Testing second-order perturbation theory for a quartic single well

(a) A particle on the line has H = −d²/dx² + V with V = x⁴ + x² + 2x/5 (ħ²/2m = 1). E₀ is its lowest energy. Let C be the energy through second order in P = x⁴ + 2x/5. First order is too high and the second-order term is negative, which suggests E₀ ≥ C. Prove or refute this.
(b) As in (a), with V = x⁴ + x² + 4x/5 and P = x⁴ + 4x/5.

Bounds are rounded outwards (lower ones down, upper ones up), and in the proof C is rounded towards E₀. Gaps and percentages come from the rounded numbers as printed.

(a) Without P the state is φ = e^(−x²/2), at energy 1. Averaging over the normalized φ², x is Gaussian with mean 0 and variance 1/2, so ⟨x⟩ = 0, ⟨x²⟩ = 1/2, ⟨x³⟩ = 0, ⟨x⁴⟩ = 3/4, ⟨x⁵⟩ = 0, ⟨x⁶⟩ = 15/8 and ⟨x⁸⟩ = 105/16. Then the first order is ⟨x⁴ + 2x/5⟩ = 3/4. The correction gφ solves −g″ + 2xg′ = −x⁴ − 2x/5 + 3/4, and matching powers gives g = −x⁴/8 − 3x²/8 − x/5. The second order is
  ⟨g(P − 3/4)⟩ = ⟨−x⁸/8 − 3x⁶/8 − x⁵/4 + 3x⁴/32 − 3x³/20 + 161x²/800 + 3x/20⟩ = −105/128 − 45/64 + 9/128 + 161/1600 = −541/400
so C = 1 + 3/4 − 541/400 = 159/400 < 0.398.

For real W(x), integrating ‖ψ′ + Wψ‖² by parts gives H = A†A + U, with A = d/dx + W and U = V + W′ − W². As A†A ≥ 0, E₀ ≥ inf U, and a number lies under U if the difference can be written with no negative term. With W = ax, U = x⁴ + (1 − a²)x² + 2x/5 + a, and inf U is largest near a = 1.23. For W = x,
  W′ = 1 and W² = x²
  U = x⁴ + 2x/5 + 1
  U − 43/50 = x⁴ + 2x/5 + 7/50 = (x² − 1/5)² + (2/5)(x + 1/2)² ≥ 0
so E₀ ≥ 43/50 = 0.86. That exceeds C, so the claim is true here.

Upper bound. The mean energy of any trial state is at least E₀. Take ψ = φ = e^(−5(x + 1/10)²/6), so that ψ′/φ = −5x/3 − 1/6. Averaging over the normalized φ², x is Gaussian with mean −1/10 and variance 3/10, so ⟨x⟩ = −1/10, ⟨x²⟩ = 31/100 and ⟨x⁴⟩ = 2881/10000. Then
  kinetic = ⟨25x²/9 + 5x/9 + 1/36⟩ = 31/36 − 1/18 + 1/36 = 5/6
  potential = ⟨x⁴ + x² + 2x/5⟩ = 2881/10000 + 31/100 − 1/25 = 5581/10000
and E₀ ≤ 5/6 + 5581/10000 = 41743/30000 < 1.392.

So 0.860 ≤ E₀ ≤ 1.392, a gap of 37% of the zero-point energy (1.42). Numerically (uncertified) E₀ ≈ 1.3774. On the same scale the lower bound misses it by 36%, and the upper by 1.0%. C = 0.3975 lies below the numerical E₀ by 69% of that scale.

(b) Without P the state is φ = e^(−x²/2), at energy 1. Averaging over the normalized φ², x is Gaussian with mean 0 and variance 1/2, so ⟨x⟩ = 0, ⟨x²⟩ = 1/2, ⟨x³⟩ = 0, ⟨x⁴⟩ = 3/4, ⟨x⁵⟩ = 0, ⟨x⁶⟩ = 15/8 and ⟨x⁸⟩ = 105/16. Then the first order is ⟨x⁴ + 4x/5⟩ = 3/4. The correction gφ solves −g″ + 2xg′ = −x⁴ − 4x/5 + 3/4, and matching powers gives g = −x⁴/8 − 3x²/8 − 2x/5. The second order is
  ⟨g(P − 3/4)⟩ = ⟨−x⁸/8 − 3x⁶/8 − x⁵/2 + 3x⁴/32 − 3x³/10 − 31x²/800 + 3x/10⟩ = −105/128 − 45/64 + 9/128 − 31/1600 = −589/400
so C = 1 + 3/4 − 589/400 = 111/400 < 0.278.

With W = ax, U = x⁴ + (1 − a²)x² + 4x/5 + a, and inf U is largest near a = 1.13. For W = x,
  W′ = 1 and W² = x²
  U = x⁴ + 4x/5 + 1
  U − 5/8 = x⁴ + 4x/5 + 3/8 = (x² − 1/3)² + (2/3)(x + 3/5)² + 43/1800 ≥ 0
so E₀ ≥ 5/8 = 0.625. That exceeds C, so the claim is true here.

Upper bound. Take ψ = φ = e^(−4(x + 1/8)²/5), so that ψ′/φ = −8x/5 − 1/5. Averaging over the normalized φ², x is Gaussian with mean −1/8 and variance 5/16, so ⟨x⟩ = −1/8, ⟨x²⟩ = 21/64 and ⟨x⁴⟩ = 1321/4096. Then
  kinetic = ⟨64x²/25 + 16x/25 + 1/25⟩ = 21/25 − 2/25 + 1/25 = 4/5
  potential = ⟨x⁴ + x² + 4x/5⟩ = 1321/4096 + 21/64 − 1/10 = 11277/20480
and E₀ ≤ 4/5 + 11277/20480 = 27661/20480 < 1.351.

So 0.625 ≤ E₀ ≤ 1.351, a gap of 49% of the zero-point energy (1.48). Numerically (uncertified) E₀ ≈ 1.3326. On the same scale the lower bound misses it by 48%, and the upper by 1.2%. C = 0.2775 lies below the numerical E₀ by 71% of that scale.